Borromean windows of AABB and its parts, in soft-core wells

Particles move in the three-dimensional continuum at zero total momentum, with H = Σkᵢpᵢ² + gΣxᵢⱼ v(rᵢⱼ), p = −i∇ and v(r) = 6 exp(−(r/0.4)²) − exp(−r²). Here k = ħ²/2m is 1/2 for A and 1 for B, and x is 0.67 for AA, 1 for AB and 1.1 for BB. Like particles are bosons. For AAB, ABB and AABB, numbered as written, bound the critical g above which H has negative spectrum. Which can be bound while none of their parts is?

Bounds are rounded outwards (lower ones down, upper ones up), which can only narrow a proved window. The table's ratios come from the printed bounds, and are also rounded outwards.

Counting nodes at zero energy shows that p² + gv first binds at g₀ ∈ [4.928, 4.9281]. So a pair binds at g₀(kᵢ + kⱼ)/x, which is in [7.355, 7.356] for AA, [7.392, 7.393] for AB and [8.960, 8.961] for BB.
If the kinetic energy T is at least Σaᵢⱼpᵢⱼ², with each pᵢⱼ conjugate to rᵢⱼ, then H ≥ 0 for g ≤ g₀ min(a/x). The naive shares (kᵢ + kⱼ)/(number of bodies − 1) drop each pair's overall motion, and Hall and Post's (kᵢ + kⱼ)(mᵢ + mⱼ)/Σm do not. Better still, take a simplex with squared edges Dᵢⱼ, put (Dⱼₗ − Dᵢₗ)/2Dᵢⱼ of each spectator's pₗ into pᵢⱼ, match T whenever pᵢ = −pⱼ and the rest vanish, and tune D until a is nearly proportional to x. Shares and their equations are exact rationals, used unrounded, and decimals of a/x are rounded down. In the other direction, a trial state has negative energy above g = ⟨T⟩/⟨−Σxv⟩.

AAB. For AA and AB, the naive a/x = (0.7462, 3/4) gives 3.677, and Hall and Post's (1.194, 9/10) gives 4.435. Edges D₁₂ = 14 and D₁₃ = 17 give p₁₂ = (p₁ − p₂)/2 and p₁₃ = (p₁ − p₃)/2 + (3/34)p₂. Matching needs
a₁₂ + (98/289) a₁₃ = 1
(1/4) a₁₂ + (389/289) a₁₃ = 3/2
so T = (484/729) p₁₂² + (1445/1458) (p₁₃² + p₂₃²). Now a/x ≥ (0.9909, 0.9910), and nothing binds up to 4.883.

ABB. For AB and BB, the naive a/x = (3/4, 10/11) gives 3.696, and Hall and Post's (9/8, 10/11) gives 4.480. Edges D₁₂ = 24 and D₂₃ = 30 give p₁₂ = (p₁ − p₂)/2 + (1/8)p₃ and p₂₃ = (p₂ − p₃)/2. Matching needs
(73/64) a₁₂ + (1/4) a₂₃ = 3/2
(25/32) a₁₂ + a₂₃ = 2
so T = (128/121) (p₁₂² + p₁₃²) + (142/121) p₂₃². Now a/x ≥ (1.057, 1.066), and nothing binds up to 5.208.

AABB. For AA, AB and BB, the naive a/x = (0.4975, 1/2, 20/33) gives 2.451, and Hall and Post's (0.9950, 3/4, 20/33) gives 2.986. Edges D₁₂ = 35, D₁₃ = 44 and D₃₄ = 54 give p₁₂ = (p₁ − p₂)/2, p₁₃ = (p₁ − p₃)/2 + (9/88)p₂ + (5/44)p₄ and p₃₄ = (p₃ − p₄)/2. Matching needs
a₁₂ + 0.6327 a₁₃ ≈ 1
(1/4) a₁₂ + 1.5121 a₁₃ + (1/4) a₃₄ ≈ 1.5
1.5062 a₁₃ + a₃₄ ≈ 2
so T ≈ 0.5145 p₁₂² + 0.7673 (p₁₃² + p₁₄² + p₂₃² + p₂₄²) + 0.8442 p₃₄². Now a/x ≥ (0.7678, 0.7673, 0.7674), and nothing binds up to 3.781.

Sums of correlated Gaussians (their number and time in brackets) give upper bounds. The last column is the critical g relative to the g at which one of the cluster's pairs first binds, so it is at most 1.
cluster | critical g ≥ | ≤, small basis | ≤, large basis | ratio
AAB | 4.883 | 6.084 (8, 0.1 s) | 5.954 (32, 1 s) | [0.663, 0.810]
ABB | 5.208 | 6.507 (8, 0.1 s) | 6.351 (32, 1.1 s) | [0.704, 0.860]
AABB | 3.781 | 5.041 (10, 0.4 s) | 4.982 (48, 9.1 s) | [0.514, 0.678]
AAB is bound with no bound part for 5.954 < g ≤ 7.355. ABB is bound with no bound part for 6.351 < g ≤ 7.392. AABB has negative spectrum before any pair does, but AAB is only excluded up to 4.883, so which of them binds first is undecided.